Bounds on the lowest ⁴A₂g level of three electrons on charges 1, 1/2, 1/2, 1/2 and 1/2 (centred square, R = 3 bohr)

Three electrons move in the continuum around fixed point charges: X(2), X(3), X(4) and X(5) go round a square, at a distance R from X(1) at its centre, where R = 3. In atomic units Ĥ = h₁ + h₂ + h₃ + 1/r₁₂ + 1/r₁₃ + 1/r₂₃, with h = −∇²/2 − 1/r_X(1) − (1/2)/r_X(2) − (1/2)/r_X(3) − (1/2)/r_X(4) − (1/2)/r_X(5). Energies omit the Coulomb energy among the centres, 4·(1/2)/3 + 4·(1/4)/4.243 + 2·(1/4)/6 ≈ 0.986. The point group is D4h, with X(1) at (0, 0, 0) and X(2) at (3.00, 0, 0) and the others placed by symmetry. In the sector ⁴A₂g (transforming like xy(x² − y²)), the levels are E₀ ≤ E₁ ≤ …, with each multiplet counted once. Enclose E₀.

Bounds are rounded outwards (lower ones and ρ down, upper ones up). Percentage gaps come from the printed numbers.

The states of h below −0.221 are counted by the eigenvalues above 1 of its Birman–Schwinger kernel. Expanding that in 1425 Sturmians, with a bound on the rest, shows that eigenvalue number 29 is at most 0.975, so there are only 28: 5×a₁g + 5×eu + 3×a₂u + 2×b₁g + 2×b₂g + 2×eg + b₂u + b₁u. Gaussian orbitals |i⟩ approximate those, and a₂u + 2×a₁g + eu + b₁g + b₂g + eg more allow for correlation. Bounds on their residuals prove h ≥ Σ eᵢ|i⟩⟨i| − 0.221(1 − P), where P projects on all 37. These are the main ones used below, with their radius about the centre of charge, their mean inverse distance from each kind of centre (which shows where they sit) and their e:

orbital | √⟨r²⟩ | ⟨1/r_X(1)⟩ | ⟨1/r_X(2)⟩ | e
1a₁g | 1.68 | 1.01 | 0.34 | −1.1671
1eu | 3.17 | 0.39 | 0.35 | −0.7383
2a₁g | 3.75 | 0.49 | 0.31 | −0.6331
1a₂u | 3.30 | 0.39 | 0.27 | −0.6083
1b₁g | 3.9 | 0.30 | 0.36 | −0.5611
1b₂g | 4.5 | 0.26 | 0.25 | −0.4470
1eg | 4.8 | 0.25 | 0.22 | −0.4111
2eu | 6.1 | 0.24 | 0.20 | −0.3737
3eu | 5.7 | 0.21 | 0.23 | −0.3128

Without repulsion a configuration has its bare energy, the sum of its e. Bazley's projection restores part of the repulsion: by Cauchy–Schwarz, 1/r₁₂ is at least the operator that is (Q r₁₂ Q)⁻¹ on a set Q of orbital pairs and 0 elsewhere. One use of it is to split Ĥ into pairs, as half the sum of hᵢ + hⱼ + 2/rᵢⱼ. Each term is then above −1.389 (an electron outside P) as a triplet. That gives (3/2)(−1.389) ≥ −2.084 for quartets, whose three pairs are all triplets. With the three projected repulsions kept together, a state with an electron outside P is only known to lie above the other two electrons' bound plus that electron's −0.221. That is a ceiling on the bounds, at −1.615 − 0.221 = −1.836 for quartets. With all pairs in Q, the sectors with the lowest bounds are:

sector | lowest configuration | bare | configurations | E₀ ≥
⁴A₂g | 1a₁g (1eu)² | −1.1671 − 0.7383 − 0.7383 = −2.6437 | 499 | −1.850
⁴Eu | 1a₁g 1eu 2a₁g | −1.1671 − 0.7383 − 0.6331 = −2.5385 | 992 | ceiling
⁴Eg | 1a₁g 1eu 1a₂u | −1.1671 − 0.7383 − 0.6083 = −2.5137 | 955 | ceiling
⁴A₂u | 1a₁g 2a₁g 1a₂u | −1.1671 − 0.6331 − 0.6083 = −2.4085 | 496 | ceiling
⁴B₁g | 1a₁g 2a₁g 1b₁g | −1.1671 − 0.6331 − 0.5611 = −2.3613 | 491 | ceiling
⁴B₂u | 1a₁g 1a₂u 1b₁g | −1.1671 − 0.6083 − 0.5611 = −2.3365 | 477 | ceiling
⁴A₁u | 1a₁g 1eu 1eg | −1.1671 − 0.7383 − 0.4111 = −2.3165 | 460 | ceiling
⁴B₁u | 1a₁g 1eu 1eg | −1.1671 − 0.7383 − 0.4111 = −2.3165 | 477 | ceiling
⁴A₁g | 1a₁g 1eu 2eu | −1.1671 − 0.7383 − 0.3737 = −2.2791 | 485 | ceiling
⁴B₂g | 1a₁g 1eu 2eu | −1.1671 − 0.7383 − 0.3737 = −2.2791 | 491 | ceiling

The next bare energies in ⁴A₂g are 1a₁g 1eu 2eu at −2.2791, 1a₁g 1eu 3eu at −2.2182 and 1a₁g 1b₁g 1b₂g at −2.1752. With Q limited to pairs of the lowest orbitals (32 s in all), the ceiling and the first two levels' bounds are:

orbitals | ⁴A₂g ceiling | E₀ ≥ | E₁ ≥
3 | −2.022 | −2.176 | ceiling
4 | −1.997 | −2.176 | −1.998
5 | −1.950 | −2.176 | −1.998
7 | −1.844 | −1.997 | −1.990
12 | −1.840 | −1.932 | −1.885
17 | −1.840 | −1.885 | −1.857
28 | −1.839 | −1.855 | ceiling
32 | −1.836 | −1.852 | ceiling
37 | −1.836 | −1.850 | ceiling

For a normalized ψ of K symmetrized correlated Gaussians, λ = ⟨Ĥ⟩ is an upper bound and r = (Ĥ − λ)ψ is the residual. If λ < ρ ≤ E₁, then (Ĥ − E₀)(Ĥ − ρ) ≥ 0, which gives Temple's E₀ ≥ λ − ‖r‖²/(ρ − λ). Even with half its kinetic energy, h is certified to stay above −1.79. So with T the electrons' kinetic energy and any s > 0, Ĥ + c ≥ (T + s)/2 for c = 5.37 + s/2. Dividing the product by Ĥ + c discounts the residual's short wavelengths, and gives the weighted bound E₀ ≥ λ − μ(ρ + c)/(ρ − λ) for a certified μ ≥ 2⟨r|(T + s)⁻¹|r⟩. Both norms are rounded up far enough to cover the rounding of λ.

⁴A₂g has ρ = −1.836, s = 1 and c = 5.87:

K | λ | ‖r‖² | μ | Temple's bound | weighted bound | seconds
1 | −1.757 | 0.255 | 0.103 | no bound | no bound | 0.2
2 | −1.803 | 0.287 | 0.0563 | no bound | no bound | 0.5
4 | −1.828 | 0.208 | 0.0231 | no bound | no bound | 1
8 | −1.837 | 0.150 | 0.0100 | −151.9 | −42.177 | 2.7
16 | −1.8413 | 0.0926 | 0.00358 | −19.4 | −4.5662 | 8.1
32 | −1.8427 | 0.0517 | 0.00105 | −9.56 | −2.4749 | 30
64 | −1.8431 | 0.0271 | 0.000261 | −5.67 | −1.9914 | 120

In the last row ρ − λ = 0.0071, so the weighted bound subtracts 0.000261·4.034/0.0071 ≤ 0.1483.

Here are the lower bounds together. In brackets is each one's gap to the best upper bound, relative to the mean electron repulsion (0.700 for ⁴A₂g).

method | ⁴A₂g
bare | −2.6437 (114%)
pairs | −2.084 (34%)
Bazley, 37 orbitals | −1.850 (0.99%)
Temple | −5.67 (547%)
weighted | −1.9914 (21%)
E₀ ∈ | [−1.850, −1.8431]

Adding at most 0.986 for the centres puts ⁴A₂g below −0.857, at least 0.107 below separated centres with one 1s electron on a charge 1, one 1s electron on a charge 1/2 and one 1s electron on another charge 1/2 (−1/2 − 1/8 − 1/8 = −0.75), which is not the only way to break up. The lowest quartet is ⁴A₂g, as the same methods give at least −1.836 in every other sector. The last trial functions have these means, which are not bounds (Σ runs over the electrons or their pairs, and equivalent centres are averaged):

state | kinetic energy | r₁₂ | Σ1/rᵢⱼ | Σ1/r_X(1) | Σ1/r_X(2)
⁴A₂g | 0.859 | 4.93 | 0.700 | 1.473 | 0.965